Bosons with frustrated hopping on the kagome lattice at fixed chemical potential: moment bootstrap

Each site of the infinite kagome lattice (corner-sharing triangles) holds any number of bosons, n = b†b. A site has 4 neighbours.
H = Σ_⟨ij⟩ (b_i†b_j + h.c.) + 4 Σ n_i(n_i − 1) − 8 Σ n_i.
Bound e, the lowest energy per site over all particle numbers.

Bounds and proved ranges are rounded outwards (lower ends down, upper ends up). Gaps come from the rounded bounds.

For a first lower bound, dropping (b_i + b_j)†(b_i + b_j) ≥ 0 from every bond leaves 4n(n − 1) − 12n on each site. For n = 0, 1, 2, … this convex function starts 0, −12, −16, −12, 0, so e ≥ −16.

Trial states give the upper bounds −9.57 from a mean-field product with ⟨n⟩ = 1.63 and |⟨b⟩| = 1.04; −9.66 from a product of clusters of 3 sites.

The bootstrap works with the moments of a large periodic lattice's ground state, which stays a ground state when averaged over the space group, complex conjugation and the global phase. Let 1 be a neighbour of site 0, and average over the choices. Then
e = −8⟨n⟩ + 4⟨b†²b²⟩ + 4⟨b₀†b₁⟩.
Minimizing this under constraints that the ground state obeys gives a lower bound. For any operators O, the matrix ⟨O†O′⟩ is positive (positivity), and ⟨[H, O]⟩ = 0 (stationarity). As no O can lower the energy, the matrix G(O, O′) = ½⟨O†[H, O′] + O′†[H, O]⟩ is positive too (stability). For example,
G(b, b) = 8⟨n⟩ − 8⟨b†²b²⟩ − 4⟨b₀†b₁⟩
G(b†, b†) = −8 + 8⟨n⟩ + 8⟨b†²b²⟩ + 4⟨b₀†b₁⟩
G(n, n) = −4⟨b₀†b₁⟩
G(b², b²) = 8⟨b†²b²⟩ − 16⟨b†³b³⟩ − 8⟨b₀†²b₀b₁⟩
G(b†b², b†b²) = −16⟨b†³b³⟩ − 8⟨b†⁴b⁴⟩ − 8⟨b₀†²b₀b₁⟩ − 4⟨b₀†³b₀²b₁⟩
G(b†², b†²) = −16 + 64⟨n⟩ + 88⟨b†²b²⟩ + 16⟨b†³b³⟩ + 16⟨b₀†b₁⟩ + 8⟨b₀†²b₀b₁⟩
G(b, b†b²) = −8⟨b†³b³⟩ − 4⟨b₀†²b₀b₁⟩

The first rung is positivity for the operators 1, b₀², b₀³, and b, b† and n on site 0 and its 4 neighbours. Later rungs add stationarity and stability, which grow with the moments in use, and these groups of operators with their adjoints (not counting any that the first rung has):
hops (8 operators): b_i†b_j, n_j on bonds at site 0
far (44 operators): b within three steps
two-step (28 operators): b_i†b_k for two-step paths that contain site 0, other than the hops
cubics (42 operators): b_i, n_i b_i, n_i b_j, b_i†b_j² on the hops' bonds
pairs (17 operators): b_i², b_i b_j there
quartics (25 operators): b_i†²b_i², b_i†²b_i b_j, n_i n_j there
integers: ⟨O†(n₀ − m)(n₀ − m − 1)O′⟩ is positive, for m = 0…3 and O of degree 2 or less
Each dual certificate is checked in interval arithmetic. Its residual is controlled by a priori bounds ⟨b†ᵏbᵏ⟩ ≤ 2.5, 3.8, 4.3, 3.6, … for k = 1, 2, …, which follow from G(bᵏ, bᵏ) ≥ 0.

Each row keeps the earlier constraints. Where there was a choice, the first column shows the gap that each candidate would leave, and the best was taken. Gaps to −9.66 are relative to the size of the best trial state's hopping energy, which is 2.20.
gap if added | added | moments | largest matrix | e ≥ | gap | seconds (other candidates excluded)
– | first rung | 9 | 6 | −12.26 | 118% | 0.03
– | stationarity and stability | 15 | 6 | −12.26 | 118% | 0.03
hops 57%, far 118%, two-step 89%, cubics 77%, pairs 118%, quartics 95%, integers 106% | hops | 58 | 14 | −10.92 | 57% | 0.06
far 57%, two-step 43%, cubics 50%, pairs 54%, quartics 43%, integers 57% | quartics | 154 | 39 | −10.61 | 43% | 0.1
far 43%, two-step 34%, cubics 40%, pairs 43%, integers 42% | two-step | 368 | 67 | −10.40 | 34% | 0.6
far 33%, cubics 33%, pairs 34%, integers 30% | integers | 390 | 67 | −10.33 | 30% | 0.8
far 30%, cubics 28%, pairs 30% | cubics | 522 | 67 | −10.27 | 28% | 1
far 27%, pairs 28% | far | 861 | 67 | −10.26 | 27% | 4
– | pairs | 861 | 67 | −10.26 | 27% | 4
The last rung has 104 stationarity equations. Its gap is 47% without stability, 43%* without quartics, 35% without hops, 35% without two-step, 32% without integers, 30% without cubics, 28% without stationarity, 28% without far and still 27% without pairs. An asterisk means that the solver stalled short of the optimum, and the entry is the best that was certified with those constraints or some of them.

Some optimal moments of the first and last rungs follow. They are uncertified, and quantities at an optimum use their unrounded values. Extremizing a moment on the last rung, with the energy held below the best trial state's, proves a range for it. A dash marks a first-rung moment that isn't in e.
moment | first rung | last rung | proved range
⟨n⟩ | 1.75 | 1.72 | 1.32 to 2.00
⟨b†²b²⟩ | 1.31 | 1.52 | 0.68 to 2.18
⟨b₀†b₁⟩ | −0.88 | −0.65 | −0.73 to −0.43
⟨n₀n₁⟩ | – | 2.88 | 1.66 to 3.95
⟨b†³b³⟩ | – | 0.27 | 0.009 to 0.63
At the last optimum, G(b, b†b²)² ≤ G(b, b) G(b†b², b†b²) reads 1.12² ≤ 4.16 × 3.14. The bounds leave open whether the density is exactly 2. In all, −10.26 ≤ e ≤ −9.66. Fitted to the last rung's moments, the operator A ≈ b₀ + 0.36n₀b₀ + 0.58 Σ_j b_j − 0.26n₀ Σ_j b_j + 0.45 Σ_j n_j b_j has ⟨A†A⟩ = 0.11 before rounding, against 1.7 for its first term alone, so its square is a nearly tight constraint.

With stationarity, stability, hops, quartics and two-step added, at other chemical potentials:
coefficient of Σ n | e ≥ | trial state's e | ⟨n⟩
−4 | −4.82 | −4.36 | 0.81 to 1.44
−6 | −7.26 | −6.70 | 0.99 to 1.76
−10 | −14.02 | −13.23 | 1.51 to 2.28
−12 | −18.11 | −17.27 | 1.75 to 2.53